A gap by homotopy, when a simple bound is too crude: 4 electrons in 7 orbitals of fulminic acid with its N–C–H angle at 115°

Fulminic acid (CHNO, SMILES C#[N+][O-]), with its N–C–H angle set to 115°. It lies in the xy plane. Bond lengths in Å: C–N 1.15; N–O 1.18. We keep 4 electrons in 7 localized RHF/6-31G orbitals, and freeze the other 18. Filled in the mean field: 1 = πz(C–N), 2 = sp(C) − p(N). Empty: 3 = π*(C–N–O), 4 = πz*(C–N), 5 = outer sp(C), 6 = outer pz(N), 7 = outer pz(C). Outer orbitals lie beyond the valence shells.
H = Σ h_pq E_pq + ½ Σ (pq|rs) (E_pq E_rs − δ_qr E_ps), where E_pq = a†_p↑ a_q↑ + a†_p↓ a_q↓. It is defined by its integrals rounded to whole millihartree, with h_pq = h_qp and (pq|rs) = (qp|rs) = (rs|pq). Only the (pq|pq) of at least 1 and the others of size 40 or more are shown.
h11 = −2057, h22 = −1937, h33 = −1548, h44 = −1559, h55 = −753, h66 = −681, h77 = −708, h14 = 40, h16 = 215, h17 = 130, h25 = 223, h35 = −68, h46 = −49, h47 = 124, h67 = −140
(11|11) = 561, (11|22) = 451, (11|33) = 487, (11|44) = 517, (11|55) = 346, (11|66) = 469, (11|77) = 363, (22|22) = 526, (22|33) = 464, (22|44) = 468, (22|55) = 462, (22|66) = 361, (22|77) = 390, (33|33) = 540, (33|44) = 475, (33|55) = 358, (33|66) = 421, (33|77) = 330, (44|44) = 525, (44|55) = 390, (44|66) = 419, (44|77) = 397, (55|55) = 490, (55|66) = 271, (55|77) = 387, (66|66) = 453, (66|77) = 290, (77|77) = 401
(12|12) = 23, (13|13) = 16, (14|14) = 147, (15|15) = 6, (16|16) = 70, (17|17) = 31, (23|23) = 126, (24|24) = 35, (25|25) = 78, (26|26) = 7, (27|27) = 12, (34|34) = 19, (35|35) = 39, (36|36) = 7, (37|37) = 5, (45|45) = 13, (46|46) = 60, (47|47) = 64, (56|56) = 3, (57|57) = 42, (67|67) = 15
(11|14) = −78, (11|16) = −90, (11|23) = 47, (11|25) = −66, (11|46) = 71, (11|47) = −79, (22|16) = −66, (22|17) = −47, (22|23) = −56, (22|25) = −94, (22|35) = 62, (22|47) = −82, (33|14) = −68, (33|16) = −88, (33|23) = 50, (33|25) = −74, (33|46) = 58, (33|47) = −67, (44|16) = −91, (44|17) = −51, (44|25) = −85, (44|35) = 48, (44|47) = −94, (55|14) = 80, (55|17) = −42, (55|23) = −115, (55|25) = −73, (55|35) = 57, (55|47) = −67, (66|14) = −98, (66|16) = −53, (66|23) = 66, (66|46) = 67, (66|47) = −41, (77|14) = 73, (77|23) = −58, (77|25) = −58, (77|35) = 43, (77|47) = −62
(14|16) = 40, (14|23) = −99, (14|46) = −79, (16|46) = −45, (17|47) = 41, (23|46) = 53, (25|35) = −51, (25|47) = 51

The aim is a proved window on the lowest singlet level of one symmetry, starting from an operator below H whose levels can be written down. The exact low levels and their states were computed first, by diagonalization. No proof relies on them, but they were used to pose the problem, and help to choose the symmetry, where to start, which bounds to try or keep and when to stop. A ket such as |2ud0000⟩ is the normalized, spin-adapted configuration with those occupations n1, n2, …, where u and d are single electrons that raise and lower the running spin by ½ (Condon–Shortley phases, creators in orbital order). Numbers are shown rounded, so 0.00 need not be exactly zero, and bounds are rounded outwards. Any number whose inputs aren't all shown comes from unrounded values, and a list of the lowest or largest may stop within a tie.

Setting up
Every term of H conserves the parity of n2 + n3 + n5. E₁ ≤ E₂ ≤ … are the levels of H on the 104 singlet configurations of 4 electrons with n2 + n3 + n5 even.
Measure energies from ⟨2200000|H|2200000⟩ = 2h11 + 2h22 + (11|11) + (22|22) + 4(11|22) − 2(12|12) = −2·2057 − 2·1937 + 561 + 526 + 4·451 − 2·23 = −5143. The mean field of |2200000⟩, F_pq = h_pq + Σ_r n_r [(pq|rr) − ½(pr|rq)], has F11 = −617, F22 = −532, F33 = 212, F44 = 229, F55 = 779, F66 = 902, F77 = 755, F35 = 90, F46 = 80, F47 = −167 and F67 = −83, with the rest at most 1 in size.
The lowest diagonal energies:
  |2200000⟩ at 0
  ⟨2ud0000|H|2ud0000⟩ = F33 − F22 − (22|33) + 2(23|23) = 212 + 532 − 464 + 2·126 = 532
  ⟨u20d000|H|u20d000⟩ = F44 − F11 − (11|44) + 2(14|14) = 229 + 617 − 517 + 2·147 = 623 (πz → πz*)
  |2002000⟩ at 771, |udud000⟩ at 784, |0220000⟩ at 843

A trial state for E₁
Let ψ be the normalized lowest state in a trial space of selected configurations, with the mean μ (an upper bound), the residual r = (H − μ)ψ and the variance σ² = |r|². Select |2200000⟩. Then μ = 0.0 and σ² = 104000. Adding a configuration f, with residual r and Δ = H_ff − μ, should lower μ by the second-order gain √(Δ²/4 + r²) − Δ/2 ≈ r²/Δ. Each addition cancels its share of σ², but brings new residuals.
Candidates to add:
  |2020000⟩: r = 126, Δ = 950, gain 16, share 15%
  |2000200⟩: r = 78, Δ = 1946, gain 3.1, share 6%
  |uudd000⟩: r = −147, Δ = 1024, gain 21, share 21%
  |udud000⟩: r = 113, Δ = 784, gain 16, share 12%
  |0202000⟩ (πz² → πz*²): r = 147, Δ = 1004, gain 21, share 21%
  |020u0d0⟩: r = 56.6, Δ = 1650, gain 1.9, share 3%
  |0200020⟩: r = 70, Δ = 2316, gain 2.1, share 5%
Add all but |020u0d0⟩ and |0200020⟩, the best five of these for μ. Then μ = −56.77 and σ² = 23400. If the first level is E and the second is at least β > μ, then ⟨(H − E)(H − β)⟩ ≥ 0 gives Temple's bound E ≥ μ − σ²/(β − μ), whose last term is the loss.

Dropping every square
For any occupations ν, put ρ_pp = n_p − ν_p and, for p < q, ρ_pq = E_pq + E_qp. With a and b running over these pairs, H = c + Σ u_a ρ_a + W, where W = ½ Σ (a|b) ρ_a ρ_b and u_pq = h_pq + Σ_r [ν_r (pq|rr) − ½(pr|rq)]. Any part of W with a positive definite matrix is a sum of squares and can be dropped, as in Onsager's argument.
Take ν from |2200000⟩, so that u_pq = F_pq + ½ Σ_r (ν_r − 1)(pr|rq):
  u11 = −617 + ½(561 + 23 − 16 − 147 − 6 − 70 − 31) = −460
  u22 = −532 + ½(23 + 526 − 126 − 35 − 78 − 7 − 12) = −386.5
  u33 = 212 + ½(16 + 126 − 540 − 19 − 39 − 7 − 5) = −22
  u44 = 229 + ½(147 + 35 − 19 − 525 − 13 − 60 − 64) = −20.5
  u55 = 779 + ½(6 + 78 − 39 − 13 − 490 − 3 − 42) = 527.5
  u66 = 902 + ½(70 + 7 − 7 − 60 − 3 − 453 − 15) = 671.5
  u77 = 755 + ½(31 + 12 − 5 − 64 − 42 − 15 − 401) = 513
  u14 = 1 + ½(−78 + 13 + 5 + 15 − 9 + 45 − 41) = −24
  u16 = −1 + ½(−90 − 6 + 8 + 79 + 2 + 53 + 13) = 28.5
  u23 = 1 + ½(2 − 56 − 50 + 8 + 51 − 3 + 6) = −20
  u35 = 90 + ½(1 + 33 − 34 − 4 − 57) = 59.5
  u46 = 80 + ½(40 − 5 − 3 − 38 + 4 − 67 + 19) = 55
  u47 = −167 + ½(−28 − 3 + 3 + 94 + 1 + 15 + 62) = −95
  u17 = 10.5, u25 = 7.5, u67 = −95.5
There W has the mean ½ Σ (pq|pq)⟨ρ_pq²⟩ = 16 + 147 + 6 + 70 + 31 + 126 + 35 + 78 + 7 + 12 = 528, so c = −528. The rounded matrix (a|b) is positive definite, by an exact check, once 1 is added to each (pq|pq) with p < q. As ρ_pq² ≤ 4, this shows that W ≥ −½·1·4·21 = −42. That leaves the one-electron operator 1123 + Σ u_pq E_pq. Rotating the orbitals within each symmetry to diagonalize u turns its diagonal into −462.2, −387.7, −27.2, −37.7, 533.9, 727.7 and 476.2. The lowest fillings in this sector:
  2200000, one singlet: 1123 − 2·462.25 − 2·387.7 = −576.9
  2110000, one singlet: −576.9 + 387.7 − 27.2 = −216.4
  1201000, one singlet: −576.9 + 462.2 − 37.7 = −152.4
  2002000, one singlet: −576.9 + 2·387.7 − 2·37.7 = 123.1
  2020000, one singlet: −576.93 + 2·387.72 − 2·27.18 = 144.15
So E₁ ≥ −577, E₂ ≥ −217, E₃ ≥ −153 and E₄ ≥ 123. With β = −217, which isn't above μ, there's no bound yet.

Putting the squares back gradually
Call that one-electron operator B. As V = H − B ≥ 0, every level of H(s) = B + sV rises with s. So start from a level of B that is high enough, and raise s, so that the level below rises towards it. A lower bound on that level there holds for all larger s, which leaves one level fewer to follow (Goerisch's and Plum's homotopy).
The eigenvalues θ₁ ≤ θ₂ ≤ … of H in a trial space of selected configurations (Ritz values) bound the levels from above. Their unit vectors φ_k, with the largest coefficient positive, have residuals r_k = (H − θ_k)φ_k outside that space. Lehmann's bound is Temple's for m states at once. If level m + 1 is at least β > θ_m, then levels 1 to m are at least the eigenvalues, in order, of the matrix L_kl = θ_k δ_kl − r_k·r_l/√((β − θ_k)(β − θ_l)). For every s, select the 76 configurations with at most three electrons moved from |2200000⟩. Each bound is L's top eigenvalue. At each stage, scan all the remaining s up to 1, in steps of 0.02, and take the one with the highest bound plus 15s, which favours long steps. The rows show that s, up to two others near it and the one nearest the estimate. The homotopy was run from each of B's levels 3 to 8, in each of two trial spaces. The run below was picked, among those of at most four stages that raise s at least twice, for a wide gap at a low cost. A run with more stages reached β = 96 (computed).
At s = 0, θ₃ = −152 belongs to 0.98|u20d000⟩ + 0.16|u20000d⟩ + …, in which ⟨V⟩ = 746. So it should reach β = 123 near s = 275/746 = 0.37. From the scan:
  s = 0.26: θ₃ = 52.6, L33 = 52.6 − 31.9/70.4 = 52.1, level 3 ≥ 52
  s = 0.34: θ₃ = 114.8, L33 = 114.77 − 112/8.23 = 101.2, level 3 ≥ 101
  s = 0.36: θ₃ = 130.1, too far
Take s = 0.34, so E₃ ≥ 101.
At s = 0.34, θ₂ = −8 belongs to 0.86|2ud0000⟩ + 0.46|u20d000⟩ + …, in which ⟨V⟩ = 547. So it should reach β = 101 near s = 0.34 + 109/547 = 0.54. From the scan:
  s = 0.46: θ₂ = 56.1, L22 = 56.1 − 368/44.9 = 47.9, level 2 ≥ 47
  s = 0.5: θ₂ = 77.1, L22 = 77.1 − 466/23.9 = 57.6, level 2 ≥ 57
  s = 0.52: θ₂ = 87.6, L22 = 87.6 − 521/13.4 = 48.7, level 2 ≥ 48
  s = 0.54: θ₂ = 98.1, L22 = 98.067 − 579.5/2.933 = −99.5, the other entries lift the top eigenvalue to −98.5, level 2 ≥ −99
Take s = 0.5, so E₂ ≥ 57.

Closing the window on E₁
With β = 57, E₁ ≥ −56.77 − 23400/114 = −263. From here, aim for a window of at most 2 on E₁.

Improving the trial state for E₁
The largest |r| are 62 on |0200020⟩, 52 on |0022000⟩ and 49 on |020u0d0⟩. Totals above each cut:
  above 20: 15 configurations, gain 12, share 83%
  above 10: 26 configurations, gain 13, share 93%
  above 5: 47 configurations, gain 14, share 99.4%
  above 2: 60 configurations, gain 14, share 99.9%
This step's goal is to bring the window on E₁ below 1.84. Of the cuts on |r| that were tried (50, 30, 20, 10 and 5), take the highest that meets the goal. Add all above 5, and then any whose new residuals are above it, which takes the trial space from six to 58 configurations. Then μ = −70.60 and σ² = 230. So E₁ ≥ −70.60 − 230/127.6 = −72.41.

Result
So E₁ lies in [−72.41, −70.6], a window of 1.81. Diagonalization gives E₁ = −70.686 and E₂ = 327 (computed).

A second case: 6 electrons in 5 orbitals of fulminic acid with its N–C–H angle at 180°

Fulminic acid (CHNO, SMILES C#[N+][O-]), with its N–C–H angle set to 180°. It lies in the xy plane. Bond lengths in Å: C–N 1.15; N–O 1.18. We keep 6 electrons in 5 localized RHF/6-31G orbitals, and freeze the other 16. Filled in the mean field: 1 = π(C–N), 2 = πz(C–N), 3 = pz(O). Empty: 4 = π*(C–N–O), 5 = πz*(C–N–O).
Now H has these integrals:
h11 = −2735, h22 = −2732, h33 = −2446, h44 = −2312, h55 = −2268, h14 = 282, h23 = −213, h25 = 296, h35 = 56
(11|11) = 540, (11|22) = 496, (11|33) = 316, (11|44) = 514, (11|55) = 478, (22|22) = 540, (22|33) = 324, (22|44) = 478, (22|55) = 514, (33|33) = 681, (33|44) = 365, (33|55) = 381, (44|44) = 521, (44|55) = 483, (55|55) = 521
(12|12) = 22, (13|13) = 2, (14|14) = 148, (15|15) = 15, (23|23) = 20, (24|24) = 15, (25|25) = 148, (34|34) = 7, (35|35) = 84, (45|45) = 19
(11|14) = −53, (11|23) = 11, (11|25) = −46, (11|35) = −58, (22|14) = −46, (22|23) = 12, (22|25) = −53, (22|35) = −69, (33|14) = −70, (33|23) = 36, (33|25) = −72, (33|35) = 143, (44|14) = −40, (44|23) = 9, (44|25) = −37, (44|35) = −37, (55|14) = −37, (55|23) = 10, (55|25) = −40, (55|35) = −44
(12|13) = 1, (12|15) = −3, (12|24) = −3, (12|34) = −6, (12|45) = 18, (13|15) = −5, (13|24) = −5, (14|23) = −42, (14|25) = 119, (14|35) = −17, (15|24) = 15, (15|45) = −2, (23|25) = −52, (23|35) = 10, (24|45) = −2, (25|35) = −17, (34|45) = −4

The aim is a proved window on the lowest singlet level of one symmetry, starting from an operator below H whose levels can be written down. Again the exact levels and states were used to pose the problem, and help to choose the symmetry, where to start, which bounds to try or keep and when to stop.

Setting up
Every term of H conserves the parity of n1 + n4. E₁ ≤ E₂ ≤ … are the levels of H on the 28 singlet configurations of 6 electrons with n1 + n4 even.
Measure energies from ⟨22200|H|22200⟩ = 2h11 + 2h22 + 2h33 + (11|11) + (22|22) + (33|33) + 4(11|22) + 4(11|33) + 4(22|33) − 2(12|12) − 2(13|13) − 2(23|23) = −2·2735 − 2·2732 − 2·2446 + 540 + 540 + 681 + 4·496 + 4·316 + 4·324 − 2·22 − 2·2 − 2·20 = −9609. The mean field of |22200⟩ has F11 = −595, F22 = −594, F33 = −507, F44 = 232, F55 = 231 and F23 = −144, with the rest at most 2 in size.
The lowest diagonal energies:
  |22200⟩ at 0
  ⟨22u0d|H|22u0d⟩ = F55 − F33 − (33|55) + 2(35|35) = 231 + 507 − 381 + 2·84 = 525 (pz(O) → πz*)
  ⟨2u20d|H|2u20d⟩ = F55 − F22 − (22|55) + 2(25|25) = 231 + 594 − 514 + 2·148 = 607 (πz → πz*)
  |u22d0⟩ at 609, |2ud20⟩ at 766, |u2dud⟩ at 774

A trial state for E₁
Select |22200⟩. Then μ = 0.0 and σ² = 104000.
Candidates to add:
  |22002⟩: r = 84, Δ = 1322, gain 5.3, share 7%
  |20202⟩ (πz² → πz*²): r = 148, Δ = 951, gain 23, share 21%
  |uu2dd⟩ (π πz → π* πz*): r = −180, Δ = 1095, gain 29, share 31%
  |ud2ud⟩: r = −134, Δ = 851, gain 21, share 17%
  |02220⟩ (π² → π*²): r = 148, Δ = 955, gain 22, share 21%
Add all but |22002⟩, the best four of these for μ. Then μ = −65.35 and σ² = 15400.

Dropping every square
Take ν from |22200⟩, so that u_pq = F_pq + ½ Σ_r (ν_r − 1)(pr|rq):
  u11 = −595 + ½(540 + 22 + 2 − 148 − 15) = −394.5
  u22 = −594 + ½(22 + 540 + 20 − 15 − 148) = −384.5
  u33 = −507 + ½(2 + 20 + 681 − 7 − 84) = −201
  u44 = 232 + ½(148 + 15 + 7 − 521 − 19) = 47
  u55 = 231 + ½(15 + 148 + 84 − 19 − 521) = 84.5
  u23 = −144 + ½(1 + 12 + 36 + 17) = −111
  u35 = 2 + ½(−5 − 52 + 143 + 4 + 44) = 69
  u14 = −7, u25 = −2
There W has the mean ½ Σ (pq|pq)⟨ρ_pq²⟩ = 148 + 15 + 15 + 148 + 7 + 84 = 417, so c = −417. The rounded matrix (a|b) is positive definite, by an exact check, once 0.5 is added to each (pq|pq) with p < q. As ρ_pq² ≤ 4, this shows that W ≥ −½·0.5·4·10 = −10. That leaves the one-electron operator 1533 + Σ u_pq E_pq. Rotating the orbitals within each symmetry to diagonalize u turns its diagonal into −394.6, −438.3, −164.6, 47.1 and 101.9. The lowest fillings in this sector:
  22200, one singlet: 1533 − 2·394.6 − 2·438.3 − 2·164.6 = −462.0
  22101, one singlet: −462.0 + 164.6 + 101.9 = −195.5
  22020, one singlet: −462.0 + 2·164.63 + 2·47.1 = −38.5
  12210, one singlet: −462.0 + 394.6 + 47.1 = −20.3
  22002, one singlet: −462.0 + 2·164.6 + 2·101.9 = 71.0
  21201, one singlet: −462.0001 + 438.256 + 101.89 = 78.1
So E₁ ≥ −463, E₂ ≥ −196, E₄ ≥ −21 and E₅ ≥ 71. With β = −196, which isn't above μ, there's no bound yet.

Putting the squares back gradually
For every s, select the 24 configurations with at most three electrons moved from |22200⟩. The homotopy was run from each of B's levels 3 to 8, in each of two trial spaces. The run below was picked, among those of at most four stages that raise s at least twice, for a wide gap at a low cost. A run with more stages reached β = 73 (computed).
At s = 0, θ₄ = −20 belongs to 0.94|u22d0⟩ + 0.29|u2udd⟩ + …, in which ⟨V⟩ = 687. So it should reach β = 71 near s = 91/687 = 0.13. From the scan:
  s = 0.04: θ₄ = 6.6, L44 = 6.6 − 5.67/64.4 = 6.5, level 4 ≥ 6
  s = 0.12: θ₄ = 62.2, L44 = 62.22 − 108.6/8.78 = 49.9, the other entries lift the top eigenvalue to 53.8, level 4 ≥ 53
  s = 0.14: θ₄ = 77.8, too far
  s = 0.16: θ₄ = 93.0, too far
Take s = 0.12, so E₄ ≥ 53. There θ₃ = 56.3 leaves no room for another step, but the same matrix gives E₃ ≥ 48.
At s = 0.12, θ₂ = −110 belongs to 0.81|22u0d⟩ − 0.46|2u20d⟩ + …, in which ⟨V⟩ = 659. So it should reach β = 48 near s = 0.12 + 158/659 = 0.36. From the scan:
  s = 0.36: θ₂ = 27.3, L22 = 27.3 − 64.6/20.7 = 24.2, level 2 ≥ 24
  s = 0.38: θ₂ = 37.3, L22 = 37.3 − 71.9/10.7 = 30.6, level 2 ≥ 30
  s = 0.4: θ₂ = 47.2, L22 = 47.169 − 80.85/0.831 = −50.1, the other entries lift the top eigenvalue to −49.9, level 2 ≥ −50
Take s = 0.38, so E₂ ≥ 30.

Closing the window on E₁
With β = 30, E₁ ≥ −65.355 − 15400/95.4 = −227. From here, aim for a window of at most 2 on E₁.

Improving the trial state for E₁
The largest |r| are 80 on |22002⟩, 64 on |00222⟩ and 40 on |2ud02⟩. Totals above each cut:
  above 50: two configurations, gain 6.6, share 68%
  above 30: four configurations, gain 9.4, share 86%
  above 10: 10 configurations, gain 11, share 97%
  above 5: 16 configurations, gain 12, share 99.8%
This step's goal is to bring the window on E₁ below 1.84. Of the cuts on |r| that were tried (50, 30, 20 and 10), take the highest that meets the goal. Add all above 10, and then any whose new residuals are above it, which takes the trial space from five to 17 configurations. Then μ = −77.33 and σ² = 196. So E₁ ≥ −77.33 − 196/107.3 = −79.16.

Result
So E₁ lies in [−79.16, −77.33], a window of 1.83. Diagonalization gives E₁ = −77.493 and E₂ = 300 (computed).